Confining the equilibrium size of ²Σ⁺ in three electrons on charges 3/2, 3/4 and 1 (line)

Three electrons move in the continuum around fixed point charges: X(1), X(2) and X(3) lie on a line in that order, with spacing R. In atomic units Ĥ = h₁ + h₂ + h₃ + 1/r₁₂ + 1/r₁₃ + 1/r₂₃ + C/R, with h = −∇²/2 − (3/2)/r_X(1) − (3/4)/r_X(2) − 1/r_X(3). Here C/R is the centres' exact repulsion, so C is (3/4)/1 + (9/8)/1 + (3/2)/2 = 2.625. The point group is C∞v, of whose rotations about the z axis only multiples of 45° are used to sort the states. E(R) is the lowest level in ²Σ⁺ (totally symmetric). Where is its minimum, with the shape held fixed?

Bounds are rounded outwards (lower ones down, upper ones up), and each chord's constant term comes from its rounded slope. Gaps and the percentage come from the printed numbers, and the gaps are rounded up.

At each size, h is replaced by certified lower bounds on its levels, and 1/r₁₂ by the smaller (Q r₁₂ Q)⁻¹ on a set Q of orbital pairs. That is Bazley's lower bound on E, and it also gives a ρ below the next level. A normalized ψ of K correlated Gaussians gives the upper bound λ, with residual r = (Ĥ − λ)ψ. For a shift c that makes Ĥ + c positive, (Ĥ − E)(Ĥ − ρ)/(Ĥ + c) ≥ 0. This weighted form of Temple's inequality puts E within the gap μ(ρ + c)/(ρ − λ) of λ, for a certified μ ≥ ⟨r|(Ĥ + c)⁻¹|r⟩, rounded up far enough to cover the rounding of λ. An uncertified scan with a small basis locates the well and guides the choice of sizes. At R = 1.8, where ρ = −1.946 and c = 9.442:

K | λ | weighted gap
16 | −2.178 | 0.0339·7.496/0.232 ≤ 1.096
32 | −2.191 | 0.0132·7.496/0.245 ≤ 0.404
64 | −2.195 | 0.00429·7.496/0.249 ≤ 0.130
128 | −2.1975 | 0.00115·7.496/0.2515 ≤ 0.0343
256 | −2.19793 | 0.000258·7.496/0.25193 ≤ 0.00768

The well's lowest upper bound is U = −2.19793, at R = 1.8. Other sizes, each with its own c, can do with fewer Gaussians where they lie well above that:

R | Bazley | ρ | K | λ | weighted gap | best lower bound L | seconds
0.7 | −1.5595 | −1.433 | 32 | −1.487 | 0.0306·8.717/0.054 ≤ 4.940 | −1.5595 | 22
1.23 | −2.1769 | −1.863 | 256 | −2.1200 | 0.000358·7.503/0.2570 ≤ 0.0105 | −2.1305 | 99
1.5 | −2.2290 | −1.882 | 256 | −2.18317 | 0.000297·7.268/0.30117 ≤ 0.00717 | −2.19034 | 140
1.8 | −2.2411 | −1.946 | 256 | −2.19793 | 0.000258·7.496/0.25193 ≤ 0.00768 | −2.20561 | 150
2.2 | −2.2244 | −1.985 | 256 | −2.18345 | 0.000207·7.422/0.19845 ≤ 0.00775 | −2.19120 | 130
2.55 | −2.2037 | −1.998 | 256 | −2.16104 | 0.000169·7.573/0.16304 ≤ 0.00785 | −2.16889 | 120
3.4 | −2.1518 | −1.975 | 256 | −2.10790 | 9.81×10⁻⁵·7.553/0.13290 ≤ 0.00558 | −2.11348 | 110
5.1 | −2.0907 | −1.942 | 128 | −2.0467 | 0.000177·7.844/0.1047 ≤ 0.0133 | −2.0600 | 42
8 | −2.0623 | −1.929 | 128 | −2.01297 | 4.63×10⁻⁵·8.043/0.08397 ≤ 0.00444 | −2.01741 | 41

Scaling lengths by R turns R²Ĥ into a kinetic energy plus R times a fixed potential, so R²E is concave and lies above its chords. Between sizes a and b, R²(E − U) is therefore at least its own chord less |U|(R − a)(b − R). Give each size with L > U the reach w = R√((L − U)/|U|), rounded down. By Cauchy–Schwarz, E stays above U between two sizes whose reaches add up to more than the step between them:

R | L − U | w | w + next w, against the step
0.7 | 0.63843 | 0.377 | 0.592 > 0.53
1.23 | 0.06743 | 0.215 | 0.3031 > 0.27
1.5 | 0.00759 | 0.0881 | —
1.8 | −0.00768 | no reach | —
2.2 | 0.00673 | 0.121 | 0.414 > 0.35
2.55 | 0.02904 | 0.293 | 0.959 > 0.85
3.4 | 0.08445 | 0.666 | 1.936 > 1.7
5.1 | 0.13793 | 1.27 | 3.56 > 2.9
8 | 0.18052 | 2.29 | —

For small R, uniting the centres and dropping the electrons' repulsion (1s² 2s, charge 13/4) gives E ≥ −11.8828125 + 2.625/R, which is at least 1.24 up to R = 0.2. Its reach there is 0.25, and 0.627 > 0.5 joins it to R = 0.7. Over R ≤ 8, then, E is lowest between R = 1.5 and 2.2 (±19%), which proves a local minimum. The chords there, rounded down to R²E ≥ 6.16129 − 7.39304R and 8.42036 − 8.64808R, keep E above −2.2178 and −2.2205, so that minimum is in [−2.2205, −2.19793]. Reaching R = 8 from there costs at least 0.18052. Bazley's bounds alone first exceed U at R = 1.23 and 3.4, going outwards.